Weighted Anderson clusters for the spin-(3/2, ½) Heisenberg asymmetric sawtooth chain

Each cell n ∈ ℤ has spins aₙ and bₙ of lengths 3/2 and ½ (ħ = 1), and

H = Σₙ [aₙ·bₙ + 2 bₙ·aₙ₊₁ + 0.5 aₙ·aₙ₊₁].

Bound the ground-state energy per cell, e, by sharing each coupling among its copies in a finite cluster, equally and then optimally.

Gaps come from the printed, rounded bounds.

If the translates of K add up to H, then e is at least K's lowest level. All bounds are verified and rounded outwards. On the consecutive sites a₁, b₁, a₂, equal shares give

K = a₁·b₁ + 2 b₁·a₂ + (1/2) a₁·a₂.

For total spin ½, with a₁ + b₁ of length 1 or 2, the matrix is [[−25/16, 3√15/16], [3√15/16, −51/16]]. The sectors of K begin at −(19 + 2√19)/8 ≈ −3.465 for total spin ½ (2 multiplets), −(13 + 4√7)/8 ≈ −2.948 for 3/2 (2), −(3 + 2√43)/8 ≈ −2.014 for 5/2 (2) and 3.375 for 7/2 (1). So e ≥ −3.465.

On the consecutive sites b₁, a₂, b₂, a₃, b₃ (written b₁…b₃), equal shares give

K = (1/2) (a₂·b₂ + a₃·b₃ + a₂·a₃) + b₁·a₂ + b₂·a₃.

The sectors of K begin at −4.078 for total spin ½ (6 multiplets), −3.220 for 3/2 (8), −1.769 for 5/2 (7), 0.517 for 7/2 (4) and 3.375 for 9/2 (1). So e ≥ −4.078.

The lowest multiplet has ⟨a₂·b₂⟩ = 0.58 and ⟨a₃·b₃⟩ = −1.06; ⟨b₁·a₂⟩ = −1.243 and ⟨b₂·a₃⟩ = −1.239. To first order, moving part of a positive coupling to a copy with a higher mean raises the level. Optimizing and rounding gives

K = 1.2 a₂·b₂ − 0.2 a₃·b₃ + 0.6 b₁·a₂ + 1.4 b₂·a₃ + 0.5 a₂·a₃.

The sectors of K begin at −3.4284 for total spin ½, −3.300 for 3/2, −2.592 for 5/2, −1.196 for 7/2 and 3.375 for 9/2. So e ≥ −3.429.

Matrix-product states of bond dimension χ give e ≤ −2.984 (χ = 2), −3.146 (χ = 4), −3.174 (χ = 8) and −3.181 (χ = 16 to 48). For 8 of the 13 clusters tried, picked by their results, the table has the lower bound with equal shares, that level's total spin, and the bound with optimized shares. A gap is the distance to −3.181 as a fraction of |e| ≈ 3.181.

cluster | spins | states | equal shares | total spin | gap | optimized | gap | time
a₁b₁a₂ | 3 | 32 | −3.465 | ½ | 8.9% | −3.465 | 8.9% | 0.01 s
b₁…a₃ | 4 | 64 | −3.465 | 0 | 8.9% | −3.465 | 8.9% | 0.01 s
a₁…a₃ | 5 | 256 | −3.244 | 3/2 | 2.0% | −3.243 | 1.9% | 0.05 s
b₁…a₄ | 6 | 512 | −3.239 | 1 | 1.8% | −3.233 | 1.6% | 0.06 s
a₁…a₄ | 7 | 2048 | −3.249 | ½ | 2.1% | −3.219 | 1.2% | 0.3 s
b₁…a₅ | 8 | 4096 | −3.249 | 0 | 2.1% | −3.219 | 1.2% | 0.4 s
b₁…b₅ | 9 | 8192 | −3.602 | ½ | 13% | −3.218 | 1.2% | 0.5 s
a₁…a₅ | 9 | 16384 | −3.214 | 3/2 | 1.0% | −3.199 | 0.57% | 1 s

So −3.199 ≤ e ≤ −3.181. The lower bound comes from the row a₁…a₅, by a separate certificate that is not printed. The cluster b₁…b₅, which cuts a₁·b₁, a₁·a₂ on the left and b₅·a₆, a₅·a₆ on the right, leaves an optimized gap of 0.037, which is 2.1 times the 0.018 of a₁…a₅, which cuts b₀·a₁, a₀·a₁ on the left and a₅·b₅, a₅·a₆ on the right. On a₁…a₄ optimizing gains 0.030. With the rest kept equal, reweighting aₙ·bₙ alone recovers 28% of the unrounded gain; bₙ·aₙ₊₁ alone, 3%; aₙ·aₙ₊₁ alone, 73% (separate gains need not add up).

On a₁…a₅, the rounded shares below, listed from left to right, prove e ≥ −3.200. This cluster's −3.199 in the table above uses the shares before rounding. At the optimum, some state of the lowest level gives all copies of a term one mean. The means are uncertified.

term | copies' means at equal shares | new shares | common mean at the optimum | trial state
aₙ·bₙ | 0.41, 0.30, 0.33, 0.40 | 0.23, 0.38, 0.28, 0.11 | 0.356 | 0.339
bₙ·aₙ₊₁ | −1.23, −1.23, −1.24, −1.24 | 0.75, 0.77, 0.38, 0.1 | −1.237 | −1.235
aₙ·aₙ₊₁ | −2.50, −1.93, −2.00, −2.38 | 0.09, 0.17, 0.17, 0.07 | −2.160 | −2.102

Periodic rings have the uncertified energies per cell −3.0759 for 3 cells (above [−3.199, −3.181]), −3.2164 for 4 (below) and −3.1576 for 5 (above).

With coupling J on aₙ·aₙ₊₁, the cluster b₁…b₃ has these rounded best shares. The upper bounds use χ ≤ 16.

J | equal-share bound | shares of aₙ·bₙ | bₙ·aₙ₊₁ | e ≥ | e ≤
0.25 | −3.466 | 1, 0 | 0, 2 | −2.715 | −2.681
0.75 | −4.797 | 1.25, −0.25 | 0.5, 1.5 | −4.153 | −3.722
1 | −5.562 | 1.5, −0.5 | 0.5, 1.5 | −4.896 | −4.290
1.5 | −7.159 | 1.5, −0.5 | 0.5, 1.5 | −6.409 | −5.485